Exactly solvable pieces for the mixed-spin (2, 1/2) Heisenberg model on the triangle-decorated quartz net, J = (2/3, −1)

Spins 2 (A sites) and 1/2 (B sites) sit on the infinite quartz net with an extra site joined to both ends of every bond. Its 3D cell has nine sites (A1 to A3, B1 to B6), and A2(0,−1,0) is A2 shifted by (0,−1,0) cells. Each cell's 18 bonds form two symmetry classes:
class 1, J₁ = 2/3: A1–A2, A1–A2(0,−1,0), A1–A3, A1–A3(−1,−1,0), A2–A3(0,0,1), A2–A3(−1,0,1) (original bonds, making a connected net)
class 2, J₂ = −1: A1–B1, A1–B2, A1–B3, A1–B4, A2–B2, A2–B4(0,1,0), A2–B5, A2–B6, A3–B1(1,1,0), A3–B3, A3–B5(0,0,−1), A3–B6(1,0,−1) (making a connected net)
H = Σ J Sᵢ·Sⱼ counts each bond once, with ħ = 1. Bound the ground-state energy per site, e.

Decimal bounds are rounded outwards (lower ones down, upper ones up). Gaps and percentages come from the printed numbers.

Let cₖ be the mean of ⟨S·S⟩ over class k. The classes have 2/3 and 4/3 bonds per site, so e = (4/9)c₁ − (4/3)c₂. An operator inequality on a small piece, averaged over its symmetry copies, constrains c₁ and c₂ in any state. Minimizing e under such constraints gives a lower bound. A piece's sites are numbered as listed, and a sum of spins shares its letter with its quantum number.

Single bonds allow −6 ≤ c₁ ≤ 4 for spins 2 and 2 and −3/2 ≤ c₂ ≤ 1 for spins 1/2 and 2, so e ≥ −4, with the optimum c = (−6, 1).

Stars.
(a) On the four-arm star {A1, A2, A3, A2(0,−1,0), A3(−1,−1,0)}, K = S₂+S₃+S₄+S₅ and T = S₁+K give S₁·K = (1/2)T(T+1) − (1/2)K(K+1) − 3, with minimum −18 at (K, T) = (8, 6) (next −16 at (7, 5), then −14 at (6, 4)). Its four bonds of class 1 give 4c₁ ≥ −18, which the last optimum's −24 violates.
By c₂ ≤ 1 and (a), e = (4/3)(−c₂) + (1/9)(4c₁) ≥ −4/3 − 2 = −10/3, now at c = (−9/2, 1).

Simplices gain nothing, as c = (−9/2, 1) still satisfies the one inequality kept for these pieces: c₁ + 2c₂ ≥ −6, from equal weights on the triangle {B2, A1, A2}.

Pieces with weighted inner bonds.
(b) On the triangle {B1, A1, A3(−1,−1,0)}, K = S₂+S₃ and T = S₁+K give −4S₁·K + S₂·S₃ = −2T(T+1) + (5/2)K(K+1) − 9/2, with minimum −7 at (K, T) = (1, 3/2) and (2, 5/2) (next −6 at (0, 1/2) and (3, 7/2), then −4 at (4, 9/2)). Its bonds 2–3 (class 1) and 1–2, 1–3 (class 2), counted with their weights, give c₁ − 8c₂ ≥ −7, which the last optimum's −25/2 violates.
By (a) and (b), e = (5/72)(4c₁) + (1/6)(c₁ − 8c₂) ≥ −5/4 − 7/6 = −29/12, now at c = (−9/2, 5/16).

Trial states give upper bounds.
Point the spins in a plane, with A1 at 0°, A2 at 160°, A3 at 160°, B1 at 80°, B2 at 80°, B3 at 80°, B4 at 80°, B5 at 80°, B6 at 80°, and turn them by 0°, 0° and 200° per cell along the three axes. Then c₁ = 4cos 160° and c₂ = cos 80°, so e ≤ −1.9020.
Put A2 and A3 down and A1, B1, B2, B3, B4, B5 and B6 up, reversing with each step along the third axis. Then 6 of 6 and 6 of 12 bonds are antiparallel, so c = (−4, 0) and e ≤ −16/9 < −1.7777.
On each antiparallel bond of class 1, with i up and j down, now apply exp(−2iθ SˣᵢSʸⱼ), and write s = sin θ, u = cos θ. These gates commute, and a partner of spin S shortens a site's mean spin by u^(2S). Summing 2S over a site's partners gives m = 16 (A1, A2, A3) and 0 (B1, B2, B3, B4, B5, B6). With g = uᵐ⁻¹, a gated bond's ⟨S·S⟩ is multiplied by gᵢgⱼ + s(gᵢ + gⱼ), and any other's by u^(2S) for each partner that its ends don't share:
  c₁ = −4u³⁰ − 8su¹⁵
  c₂ = 0
At s = 0.06, c ≈ (−4.2565, 0) and e ≤ −1.8917.

Each row keeps the pieces above it, except in the last column. Gaps run from the exact fractions above to the −1.9020 of the coplanar state, relative to its magnitude.
pieces added | inequalities kept for these pieces (the strongest for each left side) | e ≥ | gap | e ≥ from these and single bonds
single bonds | 4 | −4.0000 | 110% | −4.0000
stars | 7 | −3.3334 | 75% | −3.3334
simplices | 1 | −3.3334 | 75% | −4.0000
pieces with weighted inner bonds | 19 | −2.4167 | 27% | −2.5255
The last column also rests on:
  15c₁ + 9c₂ ≥ −71, from weights 5 (1–2, 1–3, 1–4, 1–5) and 4 (4–5) on the 5-site piece {A1, A2, A3, B1, A3(−1,−1,0)}
  for pieces with weighted inner bonds, e = (8/43)(c₁ − 8c₂) + (20/1161)(15c₁ + 9c₂) ≥ −56/43 − 1420/1161 = −2932/1161
Of the inequalities kept in all rows together, 23 aren't printed above, as no bound in the table needs them.

So −2.4167 ≤ e ≤ −1.9020. The coplanar state, with c ≈ (−3.7588, 0.1736), leaves slack 2.9648 in (a) and 1.8524 in (b). Multiplied by 5/72 and 1/6, that is 40% and 60% of the gap of 0.5147. With e ≤ −1.9020, single bonds and the lettered inequalities force −4.500 ≤ c₁ ≤ −2.647; −0.074 ≤ c₂ ≤ 0.545.

Varying J₁ alone also uses:
  c₁ − 12c₂ ≥ −9, from weights 1 (2–3) and −6 (1–2, 1–3) on the triangle {B1, A1, A3(−1,−1,0)}
  c₁ − 16c₂ ≥ −12, from weights 1 (2–3) and −8 (1–2, 1–3) on the triangle {B1, A1, A3(−1,−1,0)}
The bound is then a broken line:
J₁ | optimal c | e ≥
0 to 1/8 | (4, 1) | −4/3 + (8/3)J₁
1/8 to 1/6 | (0, 3/4) | −1
1/6 to 1/4 | (−3, 1/2) | −2/3 − 2J₁
1/4 to 2 | (−9/2, 5/16) | −5/12 − 3J₁
From J₁ = 0 to 1/8 the bound equals the energy of the fully polarized state, which is therefore a ground state there.